Order of two Bloch levels at Γ in a hexagonal lattice with plane group p31m

A particle in the infinite continuum has H = −∇² + V, with

V = 0.2 C₁ − 0.05 C₂
C₁ = cos x + cos y + cos(x − y)
C₂ = sin(3x − 2y) + sin(3x − y) − sin(2x − 3y) − sin(2x + y) − sin(x − 3y) − sin(x + 2y)

The coordinates are the phases bᵢ·r of the cell's reciprocal basis, so ∇² = ∂x² + ∂x∂y + ∂y², with energies in units of ħ²b₁²/2m. Reciprocal vectors G = (h, j) have integer entries, and |G|² = h² + hj + j².

At Bloch vector k = (0, 0), sector A is odd under (x, y) → (−x, −x + y) and (y, x). Sector B is even under (−x, −x + y) and (y, x). Bound their lowest levels, E_A and E_B, and Δ = E_B − E_A.

Bounds are rounded outwards (lower ones down, upper ones up), and each term in a sum's upper bound is rounded up. Percentages, and bounds on Δ for this V, come from the printed numbers.

Term by term V ≥ −(0.2×3 + 0.05×6) = −0.9, and subdividing the cell proves V ≥ v = −0.301.

Sector A has symmetrized waves of kinetic energy 1, 4, 7, …, of which four are needed.

function | kinetic energy t | mean square
f₁ = sin x − sin y − sin(x − y) | 1 | 3/2
f₂ = sin 2x − sin 2y − sin(2x − 2y) | 4 | 3/2
f₃ = cos(3x − 2y) − cos(3x − y) − cos(2x − 3y) + cos(2x + y) + cos(x − 3y) − cos(x + 2y) | 7 | 3
f₄ = cos(4x − 3y) − cos(4x − y) − cos(3x − 4y) + cos(3x + y) + cos(x − 4y) − cos(x + 3y) | 13 | 3

C₁f₁ = −f₁ + (1/2) f₂
C₂f₁ = −(1/2) f₃ + (1/2) f₄
Vf₁ = −0.2 f₁ + 0.1 f₂ + 0.025 f₃ − 0.025 f₄

So f₁ has energy θ = 1 − 0.2 = 0.8, and squared couplings (after normalization) w₂ = 0.1² = 0.01, w₃ = 0.025²×2 = 0.00125 and w₄ = 0.025²×2 = 0.00125. Orthogonal to f₁, H ≥ t + v ≥ 4 − 0.301 = 3.699. By the Schur complement, any E below 3.699 with Σ w/(t + v − E) ≤ θ − E is a lower bound. At E = 0.7962 the sum is 0.01/2.9028 + 0.00125/5.9028 + 0.00125/11.9028 ≤ 0.00345 + 0.00022 + 0.00011 = 0.00378, and θ − E = 0.0038, so E_A ≥ 0.7962. Temple's inequality, with variance Σw = 0.0125 and the second level at least 3.699, gives 0.8 − 0.0125/2.899 ≥ 0.7956. V averages 0 in f₂, so f₁ + u f₂ has energy (0.8 + 0.2 u + 4 u²)/(1 + u²), and u = −0.031 gives E_A ≤ 0.7969.

Sector B starts at t = 0, 1, 3, …, of which three are needed.

function | t | mean square
g₁ = 1 | 0 | 1
g₂ = cos x + cos y + cos(x − y) | 1 | 3/2
g₃ = sin(3x − 2y) + sin(3x − y) − sin(2x − 3y) − sin(2x + y) − sin(x − 3y) − sin(x + 2y) | 7 | 3

C₁g₁ = g₂
C₂g₁ = g₃
Vg₁ = 0.2 g₂ − 0.05 g₃

Here θ = 0, and w₂ = 0.2²×(3/2) = 0.06 and w₃ = 0.05²×3 = 0.0075. E must stay below 1 − 0.301 = 0.699. At E = −0.079 the sum is 0.06/0.778 + 0.0075/6.778 ≤ 0.0772 + 0.0012 = 0.0784, and θ − E = 0.079, so E_B ≥ −0.079. Temple's inequality, with variance Σw = 0.0675, gives 0 − 0.0675/0.699 ≥ −0.097. V averages 0.2 in g₂, so g₁ + u g₂ has energy (0.6 u + 1.8 u²)/(1 + 1.5 u²), and u = −0.16 gives E_B ≤ −0.048.

So far −0.8759 ≤ Δ ≤ −0.8442, which already puts B lower. Now let P project on a sector's n functions of least kinetic energy, listed above or not. Ritz's upper bound ignores the rest. Schur's lower bound keeps the couplings to them, but lowers V to −0.301 among them. Aronszajn's lowers W = V + 0.301 ≥ 0 to WP(PWP)⁻¹PW, and also bounds the second level, which Temple's inequality needs.

sector | n | Ritz (upper) | Schur | Aronszajn | Temple | (upper − best lower)/splitting | time
A | 1 | 0.8000 | 0.7962 | 0.7963 | 0.7958 | 0.44% | 4 ms
A | 4 | 0.79668 | 0.79656 | 0.79656 | 0.79628 | 0.014% | 4 ms
A | 10 | 0.79657003 | 0.79656993 | 0.79656993 | 0.79656943 | 1.2×10⁻⁵% | 4 ms
B | 1 | 0.000 | −0.079 | −0.064 | −0.071 | 7.6% | 3 ms
B | 4 | −0.04859 | −0.04960 | −0.04957 | −0.05374 | 0.12% | 3 ms
B | 10 | −0.0495338 | −0.0495385 | −0.0495384 | −0.0495797 | 0.00054% | 3 ms

Hence −0.84610843 ≤ Δ ≤ −0.84610373, and B is lower. Among all the levels at this k (uncertified), E_A is band 2 and E_B is band 1.

First-order perturbation theory gives Δ = −0.8. Second order gives 0.8 − 0.01/3 − 0.00125/6 − 0.00125/12 ≈ 0.79635 for A, which is provably too low, by about 0.026% of |Δ|. For B it gives 0 − 0.06/1 − 0.0075/7 ≈ −0.06107, which is provably too low, by about 1.4% of |Δ|.

With λV in place of V, the two unrounded second-order sums predict Δ ≈ −1 + 0.2 λ − 0.05743 λ².

λ | predicted | certified Δ
−1 | −1.26 | [−1.27, −1.26]
0.25 | −0.954 | [−0.954, −0.953]
0.5 | −0.914 | [−0.913, −0.912]
1 | −0.857 | [−0.847, −0.846]
2 | −0.830 | [−0.750, −0.749]
4 | −1.12 | [−0.630, −0.629]